Choosing N-representability conditions beyond P, Q and G: one C=N bond and one N–H σ bond of the molecule N=C=CN with its N1–C2 bond stretched to 1.65 Å

The molecule C₂H₄N₂ (SMILES N=C=CN, with its heavy atoms numbered from the left), with its N1–C2 bond stretched from 1.22 to 1.65 Å. Bond lengths in Å: N1–H5 1.02. We keep 6 electrons in 6 localized RHF/6-31G orbitals, and freeze the other 24. Filled in the mean field: 1 = σ(N1–C2), 2 = σ(N1–H5), 3 = π(N1–C2). Empty: 4 = π*(N1–C2), 5 = σ*(N1–H5), 6 = σ*(N1–C2).

H = Σ h_pq E_pq + ½ Σ (pq|rs)(E_pq E_rs − δ_qr E_ps), where E_pq = a_p†a_q + b_p†b_q, and a and b annihilate up and down electrons. Our bounds are for this finite model, defined by these rounded integrals, with h_pq = h_qp, (pq|rs) = (qp|rs) = (rs|pq) and all others zero. Repulsion integrals under 10 were replaced by their mean field. All energies are in millihartree.
h11 = −3029, h22 = −3297, h33 = −2642, h44 = −2172, h55 = −2182, h66 = −2617, h12 = −156, h15 = −39, h16 = −349, h23 = 2, h25 = −425, h26 = −65, h34 = −345, h45 = 1, h46 = 6, h56 = −73
(11|11) = 628, (11|22) = 413, (11|33) = 460, (11|44) = 491, (11|55) = 380, (11|66) = 602, (22|22) = 759, (22|33) = 470, (22|44) = 349, (22|55) = 674, (22|66) = 502, (33|33) = 492, (33|44) = 421, (33|55) = 430, (33|66) = 511, (44|44) = 519, (44|55) = 323, (44|66) = 486, (55|55) = 658, (55|66) = 464, (66|66) = 666
(12|12) = 20, (13|13) = 40, (14|14) = 38, (15|15) = 14, (16|16) = 166, (23|23) = 36, (24|24) = 16, (25|25) = 171, (26|26) = 33, (34|34) = 131, (35|35) = 17, (36|36) = 25, (46|46) = 35, (56|56) = 24
(11|12) = 29, (11|16) = −27, (11|25) = 88, (11|26) = 32, (11|34) = −10, (22|15) = 29, (22|16) = 130, (22|25) = 55, (22|34) = 139, (33|12) = 14, (33|16) = 70, (33|25) = 107, (33|34) = 90, (33|56) = −10, (44|12) = 10, (44|15) = −11, (44|16) = −56, (44|25) = 71, (44|26) = 15, (44|34) = −48, (55|15) = 25, (55|16) = 118, (55|34) = 124, (55|56) = −13, (66|12) = 22, (66|16) = 63, (66|25) = 135, (66|26) = 21, (66|34) = 60
(12|25) = 18, (12|26) = 23, (12|56) = 16, (13|14) = −20, (13|23) = 13, (13|46) = 33, (14|36) = 21, (14|46) = −24, (15|25) = −12, (15|26) = 13, (15|56) = 14, (16|25) = 54, (16|34) = 117, (16|56) = −12, (23|24) = 23, (23|35) = 20, (23|45) = 15, (24|35) = 14, (24|45) = 11, (25|34) = 50, (26|56) = 24, (34|56) = −14, (35|45) = 12

How cheaply can we bound the energy E of the lowest singlet to within 0.4? The variational 2-RDM (two-electron reduced density matrix) lower bound, or bootstrap, is a semidefinite program. Its unknowns are the one- and two-body moments (expectation values), and it minimizes ⟨H⟩ under conditions that the true state meets. The moments that it finds, the minimizer, need not be those of any state. They can be taken real, and averaged over spin rotations. We start with the sum rules ⟨N⟩ = 6, ⟨E_pq N⟩ = 6⟨E_pq⟩ and ⟨S²⟩ = 0, and with ⟨O†O⟩ ≥ 0 for every O that removes two electrons (the P condition), adds two (Q) or moves one (G). At each step we try further conditions, going on to larger ones, up to a limit, if none gains much. We shortlist them by their results, and from that list keep the cheapest that meets the target, or else the cheapest that gains at least nine tenths as much as the best.

For orbital 1, say, α1 = a1†a1, β1 = b1†b1, α1′ = 1 − α1, n1 = E11, m1 = 2 − n1, S1 is its spin, and z1, s1 and d1 project on zero, single and double occupation. A configuration lists the number of electrons in each orbital. The upper bound comes from a trial state, here the lowest singlet eigenvector, at −10983.593. Its main configurations, with their weights rounded down, are 222000 87.6%, 220200 3.8%, 121101 2.8%, 221100 2.5%, 022002 0.90%, 202020 0.68%. Numbers are computed in floating point unless they are called proved. Proved bounds are rounded outwards. Unproved energies and gains can be off by 1 in their last digit, as we round them so that they add up. Working uses the printed numbers, an expectation value given without working uses the unrounded moments, and a 0 may be a small number rounded.

Step 1. P, Q and G give −10992.157, which leaves a gap of 8.564. We show a few of the moments, rounded, in units of 10⁻⁴. We mostly pick ones that differ a lot from the trial state's, or that a test below depends on.
moment | meaning | trial state | minimizer
d6 | σ*(N1–C2) doubly occupied | 121 | 150
z1 | σ(N1–C2) empty | 118 | 143
m2n6 | holes in σ(N1–H5) times electrons in σ*(N1–C2) | 42 | 171
S1·S3 | spin correlation of σ(N1–C2) and π(N1–C2) | −136 | −180
S1·S4 | spin correlation of σ(N1–C2) and π*(N1–C2) | 73 | 112
S1·S6 | spin correlation of σ(N1–C2) and σ*(N1–C2) | −205 | −232
E61E43 | electrons from σ(N1–C2) to σ*(N1–C2) and from π(N1–C2) to π*(N1–C2) | −2825 | −3190
Against the trial state, the minimizer changes the terms of H that move no electrons by +11.63. Among the others, it saves most on moving two electrons from σ(N1–C2) and π(N1–C2) to π*(N1–C2) and σ*(N1–C2) (−8.46), then a pair from σ(N1–H5) to σ*(N1–H5) (−3.15), then a pair from σ(N1–C2) to σ*(N1–C2) (−2.88).
With K = n4 + n5 + n6 electrons excited, ⟨K(K − 1)⟩/⟨K⟩ would be 1 for double excitations alone. It is 0.99 in the trial state and 1.22 in the minimizer, whose excitations come in larger bunches.

Erdahl's T1 condition is ⟨O†O + OO†⟩ ≥ 0 for any sum O of products of three annihilators. The three-body terms cancel. T2 is like T1, but for products of a creator followed by two annihilators. The negative eigenvalues of the whole T1 matrix, over spin orbitals, add up to −1702 in those units, with most weight on products of the orbitals 146 (11%), 235 (9%), 134 (9%) and 136 (7%). Those of T2 add up to −7988, led by 3†16 (3%), 4†34 (3%), 3†14 (3%) and 3†34 (3%).

To find the numbered tests, we scan thousands of simple inequalities at the minimizer, and pick a few that it breaks, favouring short ones with a large estimated gain. For contrast, we sometimes add one that it meets.

(1) The spin of σ(N1–C2) can't pair fully with π(N1–C2) and σ*(N1–C2) at once. They have spin j ≤ 1, and its product with a spin ½ is at least −(j + 1)/2. So S1·(S3 + S6) ≥ −s1.
⟨s1 + S1·S3 + S1·S6⟩ = 386 + (−180) + (−232) = −26, which is impossible. The trial state gives 28.

(2) The spin of π*(N1–C2) can couple to σ(N1–C2) only while that holds one electron, and S1·S4 is −¾ in a singlet and ¼ in a triplet. So S1·S4 ≤ ¼ s1.
⟨¼ s1 − S1·S4⟩ = ¼(386) − 112 = −15.5, which is impossible. The trial state gives 19.4. Mixing in 15.5/34.9 ≈ 44% of the trial state would repair it, so alone it can close at most that much of the gap.

(3) W = 8 S1·S6 + 5 S4·S6 vanishes unless σ*(N1–C2) has an unpaired electron. If only orbital 1 has one too, W ≥ −6, and if only 4 has, W ≥ −15/4. If both have, W is 13/4 in the quartet and −27/4 or ¼ in the doublets. So W ≥ −(27/4) s6.
⟨(27/4) s6 + 8 S1·S6 + 5 S4·S6⟩ = (27/4)(379) + 8(−232) + 5(−175) ≈ −173, which is impossible. The trial state gives 161. So alone it can close at most 173/334 ≈ 52% of the gap.

T2′ extends T2 by letting each of its two squares add its own single annihilators, on any of the same orbitals, to O. Braces limit O to some orbitals. Three sets in braces give the orbitals for each of O's three factors. Doublet or quartet limits O to that spin. We can ask that a few orbitals have a positive reduced density matrix, with only the electron numbers and spins that the other orbitals can complete. Its higher moments are new unknowns, shared with any other condition on those orbitals.
A condition's cost is its number of Lagrange multipliers: one for an equation or inequality, and r(r + 1)/2 for each spin block with r rows, which makes 2034 for P, Q and G. Its least eigenvalue is that of its matrix at the current minimizer, in the moments' units, with a row for each distinct product of operators. Its gain is the rise in the bound when we add it and solve again. A density matrix has a row for each allowed state. Higher moments are chosen to make the least eigenvalue as large as possible, even where kept conditions share them.
To search for good orbitals for a type of condition, we estimate the gains of many choices, solve with up to three of the most promising, and list the best. Other candidates may just take the orbitals of a numbered test. In all we solve with 25 conditions, and list 12. From a long list like this one we also drop some at random, but never the best of all.
condition | cost | least eigenvalue | gain
(2) alone | 1 | – | 0.061
(3) alone | 1 | – | 0.067
(2) for every choice of orbitals | 30 | – | 0.095
T2 on {2,6} | 39 | −7.3 | 0.015
density matrix of {1,3,6} | 105 | −3.6 | 0.634
T2′ on {1,6}†{3}{3,4} | 108 | −66 | 0.539
(3) for every choice of orbitals | 120 | – | 0.181
quartet T1 | 210 | −27 | 0.857
T2 on {1,2,3,4,6}†{4}{1,3,4,6} | 750 | −75 | 1.510
T1 on {1,2,3,4,6} | 875 | −85 | 2.895
T1 on {4,5}{1,2,3,4}{1,4,5,6} | 885 | −78 | 3.450
T2′ on {1,3,4,6}†{1,3}{1,3,4} | 898 | −93 | 1.465
We keep T1 on {4,5}{1,2,3,4}{1,4,5,6}, and the gap falls to 5.114.

Step 2. The unit is now 10⁻⁵.
moment | meaning | trial state | minimizer
m3 | holes in π(N1–C2) | 14301 | 15346
n6 | electrons in σ*(N1–C2) | 6093 | 6894
z2 | σ(N1–H5) empty | 810 | 1022
m3n5 | holes in π(N1–C2) times electrons in σ*(N1–H5) | 570 | 1327
E61E43 | electrons from σ(N1–C2) to σ*(N1–C2) and from π(N1–C2) to π*(N1–C2) | −28245 | −30183

The negative eigenvalues of T1 add up to −4948, led by 235 (13%), 146 (9%), 136 (8%) and 245 (6%). Those of T2 add up to −27101, led by 4†34 (4%), 3†34 (4%), 2†23 (4%) and 3†25 (3%).

(4) This tests the amplitude for moving two electrons from σ(N1–H5) and π*(N1–C2) to π(N1–C2) and σ*(N1–H5) with the T2 operators u = b2†a2a5, v = b3†a2a4 and w = b6†a2a6, writing (u,v) for ⟨u†v + vu†⟩.
(u,u) = ⟨α2β2′α5 + α2′β2α5′⟩ = ⟨½ m2 − z2 + ⅔ S2·S5⟩ = ½(2289) − 1022 + ⅔(−116) ≈ 45
(v,v) = ⟨α2β3′α4 + α2′β3α4′⟩ = ⟨½ m2 − ¼ m2m3 − ¼ m2n4 + ¼ m3n4 + ⅓ S2·S3 + ⅓ S2·S4 + ⅓ S3·S4⟩ = ½(2289) − ¼(1197) − ¼(1205) + ¼(23952) + ⅓(−100) + ⅓(53) + ⅓(−3807) ≈ 5247
(w,w) = ⟨α2α6β6′ + α2′α6′β6⟩ = ⟨½ n6 − d6 + ⅔ S2·S6⟩ = ½(6894) − 1347 + ⅔(53) ≈ 2135
(u,v) = ⟨−a5†b3†b2a4⟩ = ⟨−⅓ E32E54 − ⅙ E52E34⟩ = −⅓(−4000) − ⅙(3121) ≈ 813
(u,w) = ⟨−a5†b6†b2a6⟩ = ⟨−⅙ E52n6 − ⅓ E62E56⟩ = −⅙(−589) − ⅓(−306) ≈ 200
(v,w) = ⟨−a4†b6†b3a6⟩ = ⟨−⅙ E43n6 − ⅓ E63E46⟩ = −⅙(−1062) − ⅓(−273) = 268
For O = 13u − 2v − w, (O,O) = 169(45) + 4(5247) + 2135 − 52(813) − 26(200) + 4(268) = −15676, which is impossible. The trial state gives 12131.

(5) This tests the amplitude for moving two electrons from σ(N1–H5) and π*(N1–C2) to π(N1–C2) and σ*(N1–H5) with the T1 operators u = a2b3a5, v = a2b4a5 and w = a3a5b5.
(u,u) = ⟨α2β3α5 + α2′β3′α5′⟩ = ⟨½ n5 + ¼ m2m3 − ¼ m2n5 − ¼ m3n5 − ⅓ S2·S3 + ⅓ S2·S5 − ⅓ S3·S5⟩ = ½(2180) + ¼(1197) − ¼(4009) − ¼(1327) − ⅓(−100) + ⅓(−116) − ⅓(146) = 1.25
(v,v) = ⟨α2β4α5 + α2′β4′α5′⟩ = ⟨½ m2 − ¼ m2n4 − ¼ m2n5 + ¼ n4n5 − ⅓ S2·S4 + ⅓ S2·S5 − ⅓ S4·S5⟩ = ½(2289) − ¼(1205) − ¼(4009) + ¼(1146) − ⅓(53) + ⅓(−116) − ⅓(−206) ≈ 140
(w,w) = ⟨α3α5β5 + α3′α5′β5′⟩ = ⟨½ m3 + d5 − ½ m3n5⟩ = ½(15346) + 910 − ½(1327) = 7919.5
(u,v) = ⟨−b4†b3α2′ + b4†b3α5⟩ = ⟨−⅓ E43m2 + ⅓ E43n5 + ⅙ E42E23 + ⅙ E53E45⟩ = −⅓(81) + ⅓(−17) + ⅙(−170) + ⅙(−22) ≈ −65
(u,w) = ⟨−a3†b5†b3a2⟩ = ⟨⅙ E52m3 − ⅓ E53E32⟩ = ⅙(202) − ⅓(−1166) ≈ 422
(v,w) = ⟨−a3†b5†b4a2⟩ = ⟨−⅓ E32E54 − ⅙ E52E34⟩ = −⅓(−4000) − ⅙(3121) ≈ 813
For O = 7u + 5v − w, (O,O) = 49(1.25) + 25(140) + 7919.5 + 70(−65) − 14(422) − 10(813) ≈ −7107, which is impossible. The trial state gives 6564. So alone it can close at most 7107/13671 ≈ 52% of the gap.

A triangle inequality says that the probabilities of an occupation pattern on three spin orbitals and of its opposite have a nonnegative sum.
We solve with 15 conditions, and list 9.
condition | cost | least eigenvalue | gain
(5) alone | 1 | – | 0.073
T2 on {3,5} | 39 | −15 | 0.001
quartet T1 | 210 | −18 | 0.013
T2 on {2,3,6}†{2}{4,5,6} | 216 | −92 | 0.145
density matrices of {1,3,4}, {1,4,6}, {2,3,5} and {2,5,6} | 420 | −17 | 0.438
all triangle inequalities | 440 | 1.7 | 0.000
T2 on {1,2,5}†{3,4}{2,5,6} | 837 | −347 | 0.480
T1 on {1,2,3,4,6} | 875 | −264 | 0.883
T2′ on {2,3,4,5}†{2,5}{2,3,5} | 898 | −259 | 0.323
The last addition has cut the gain of quartet T1 from 0.857 to 0.013. We keep T1 on {1,2,3,4,6}, and the gap falls to 4.231.

Step 3. The unit is now 10⁻⁴.
moment | meaning | trial state | minimizer
n6 | electrons in σ*(N1–C2) | 609 | 676
z2 | σ(N1–H5) empty | 81 | 98
m2n5 | holes in σ(N1–H5) times electrons in σ*(N1–H5) | 357 | 397
m3n5 | holes in π(N1–C2) times electrons in σ*(N1–H5) | 57 | 130
E61E43 | electrons from σ(N1–C2) to σ*(N1–C2) and from π(N1–C2) to π*(N1–C2) | −2825 | −3048

The negative eigenvalues of T1 add up to −315, led by 235 (16%), 245 (11%), 125 (8%) and 136 (7%). Those of T2 add up to −1969, led by 6†25 (4%), 2†23 (4%), 4†34 (4%) and 3†25 (4%).

(6) This tests the amplitude for moving two electrons from σ(N1–H5) and π*(N1–C2) to π(N1–C2) and σ*(N1–H5) with the T1 operators u = a2b3a5, v = b2a3a5, w = a2b2a4 and x = a4a5b5.
(u,u) = ⟨α2β3α5 + α2′β3′α5′⟩ = ⟨½ n5 + ¼ m2m3 − ¼ m2n5 − ¼ m3n5 − ⅓ S2·S3 + ⅓ S2·S5 − ⅓ S3·S5⟩ = 4
(v,v) = ⟨β2α3α5 + β2′α3′α5′⟩ = ⟨½ n5 + ¼ m2m3 − ¼ m2n5 − ¼ m3n5 − ⅓ S2·S3 − ⅓ S2·S5 + ⅓ S3·S5⟩ = 20
(w,w) = ⟨α2β2α4 + α2′β2′α4′⟩ = ⟨½ n4 + z2 − ½ m2n4⟩ = 789
(x,x) = ⟨α4α5β5 + α4′α5′β5′⟩ = ⟨1 − ½ n4 − n5 + d5 + ½ n4n5⟩ = 9180
(u,v) = ⟨−a2†b3†b2a3⟩ = ⟨⅔ S2·S3⟩ = −8
(u,w) = ⟨a5†b3†b2a4⟩ = ⟨⅓ E32E54 + ⅙ E52E34⟩ = −83
(u,x) = ⟨−a4†b5†b3a2⟩ = ⟨−⅓ E42E53 − ⅙ E52E43⟩ = 257
(v,w) = ⟨−a3†a5†a4a2⟩ = ⟨−⅙ E32E54 + ⅙ E52E34⟩ = 119
(v,x) = ⟨a4†b5†b2a3⟩ = ⟨⅙ E42E53 + ⅓ E52E43⟩ = −317
(w,x) = ⟨a5†b5†b2a2⟩ = ⟨½ E52²⟩ = −910
For O = 20u − 13v + 3w − x, (O,O) = 400(4) + 169(20) + 9(789) + 9180 − 520(−8) + 120(−83) − 40(257) − 78(119) + 26(−317) − 6(−910) = −6883, which is impossible. The trial state gives 5939.

(7) Let T = S2 + S4 + S5, the spin of σ(N1–H5), π*(N1–C2) and σ*(N1–H5), and X = s4 − s2 − s5. If just 4 is singly occupied, X = 1 and a spin is left over, so T² ≥ ¾. Otherwise X ≤ 0. So T² ≥ ¾X.
⟨T² − ¾X⟩ = ⟨(3/2) s2 + (3/2) s5 + 2 S2·S4 + 2 S2·S5 + 2 S4·S5⟩ = (3/2)(31) + (3/2)(37) + 2(6) + 2(−12) + 2(−21) = 48, so it holds. The trial state gives 82.

(8) This tests the amplitude for moving two electrons from σ(N1–H5) and π*(N1–C2) to π(N1–C2) and σ*(N1–H5) with the T2 operators u = b2†a2a5, v = b5†a2a5, w = b3†a2a4 and x = b4†a3a5.
(u,u) = ⟨α2β2′α5 + α2′β2α5′⟩ = ⟨½ m2 − z2 + ⅔ S2·S5⟩ = 7
(v,v) = ⟨α2α5β5′ + α2′α5′β5⟩ = ⟨½ n5 − d5 + ⅔ S2·S5⟩ = 10
(w,w) = ⟨α2β3′α4 + α2′β3α4′⟩ = ⟨½ m2 − ¼ m2m3 − ¼ m2n4 + ¼ m3n4 + ⅓ S2·S3 + ⅓ S2·S4 + ⅓ S3·S4⟩ = 509
(x,x) = ⟨α3β4′α5 + α3′β4α5′⟩ = ⟨½ n5 + ¼ m3n4 − ¼ m3n5 − ¼ n4n5 + ⅓ S3·S4 + ⅓ S3·S5 + ⅓ S4·S5⟩ = 502
(u,v) = ⟨b5†b2α2′ − b5†b2α5⟩ = ⟨−½ E52n5 + ½ E52m2⟩ = −4
(u,w) = ⟨−a5†b3†b2a4⟩ = ⟨−⅓ E32E54 − ⅙ E52E34⟩ = 83
(u,x) = ⟨−a2†b4†b2a3⟩ = ⟨⅙ E43m2 − ⅓ E42E23⟩ = 5
(v,w) = ⟨−a4†b5†b3a5⟩ = ⟨−⅙ E43n5 − ⅓ E53E45⟩ = −4
(v,x) = ⟨−a3†b5†b4a2⟩ = ⟨−⅓ E32E54 − ⅙ E52E34⟩ = 83
(w,x) = 0
For O = 7u + 5v − w − x, (O,O) = 49(7) + 25(10) + 509 + 502 + 70(−4) − 14(83) − 14(5) − 10(−4) − 10(83) + 2(0) = −698, which is impossible. The trial state gives 498. So alone it can close at most 698/1196 ≈ 58% of the gap.

We solve with 21 conditions, and list 12.
condition | cost | least eigenvalue | gain
(8) alone | 1 | – | 0.158
T2 on {1,2} | 39 | 6.5 | 0.000
density matrix of {2,4,5} | 105 | −0.23 | 0.032
quartet T1 | 210 | −1.4 | 0.004
T2′ on {2,3,5}†{2}{4,5} | 231 | −6.7 | 0.079
T2 on {2,3,4,5}†{2,3}{4,5} | 664 | −14 | 0.191
T2 on {2,5,6}†{3,4}{2,5,6} | 837 | −30 | 0.402
T2 on {1,2,5}†{3,4}{2,5,6} | 837 | −29 | 0.387
density matrix of {2,3,4,5} | 860 | −0.84 | 0.577
T1 on {1,2,3,5,6} | 875 | −14 | 0.693
quartet T2 on {1,2,3,4,5,6}†{2,4,5,6}{3,4,5,6} | 1830 | −20 | 0.868
all of T1 | 2695 | −26 | 1.739
We keep all of T1, and the gap falls to 2.492.

Step 4.
moment | meaning | trial state | minimizer
m1 | holes in σ(N1–C2) | 604 | 642
n6 | electrons in σ*(N1–C2) | 609 | 650
S1·S6 | spin correlation of σ(N1–C2) and σ*(N1–C2) | −205 | −224
E61² | a pair from σ(N1–C2) to σ*(N1–C2) | −2011 | −2086
E61E43 | electrons from σ(N1–C2) to σ*(N1–C2) and from π(N1–C2) to π*(N1–C2) | −2825 | −3002
Against the trial state, the minimizer changes the terms of H that move no electrons by +5.45. Among the others, it saves most on moving two electrons from σ(N1–C2) and π(N1–C2) to π*(N1–C2) and σ*(N1–C2) (−3.76), then a pair from σ(N1–C2) to σ*(N1–C2) (−1.24), then an electron from σ(N1–C2) to σ*(N1–C2) (−1.21).

The negative eigenvalues of T2 add up to −499, led by 4†34 (10%), 6†16 (5%), 3†34 (4%) and 1†16 (4%).

The stability condition is ⟨[O†, [H, O]]⟩ ≥ 0 for every combination O of the E_pq, which keeps N and S and so can't lower the energy.
We solve with 18 conditions, and list 12.
condition | cost | least eigenvalue | gain
T2 on {1,2,3} | 423 | 8.3 | 0.000
stability condition | 666 | – | 0.000
density matrix of {2,3,4,6} | 860 | −0.26 | 0.251
density matrices of {1,3,4,5} and {2,3,4,6} | 1720 | −0.27 | 0.449
quartet T2 on {1,2,3,4,5,6}†{2,4,5,6}{3,4,5,6} | 1830 | −2.6 | 0.166
T2 on {4,5,6}†{1,3,5}{1,3,4,6} | 2208 | −6.3 | 0.131
quartet T2 | 4095 | −8.6 | 0.379
T2′ on {1,4,5,6}†{1,3,4}{1,3,4,5,6} | 5131 | −15 | 0.368
T2′ on {1,3,4,5,6} | 10455 | −24 | 0.459
T2 on {1,2,3,4,5,6}†{1,3,4,6}{1,4,5,6} | 11421 | −23 | 0.623
all of T2 | 27531 | −32 | 1.903
all of T2′ | 30201 | −50 | 1.903
We keep all of T2, and the gap falls to 0.589.

We stop here, as the conditions have grown too costly.

These four additions cost 31986, and fall short of the target. Leaving out each addition in turn would lose 0.000, 0.000, 0.001 and 1.903. For comparison, P, Q and G would leave 2.492 with all of T1 at a cost of 2695, or 0.590 with all of T2′ at a cost of 30201.

For the conditions that we kept, the Lagrange multipliers write H as a constant plus terms with nonnegative expectation values (a sum-of-squares certificate, too long to print). Rounding them and the trial state, checking in exact arithmetic and rounding the result outwards proves −10984.183 ≤ E ≤ −10983.593.
Evaluating the certificate in the trial state shows where the remaining gap is, rounded so as to add up: 0.003 in P, 0.004 in Q, 0.311 in G, 0.006 in all of T1 and 0.265 in all of T2. The other conditions have under 0.001 each.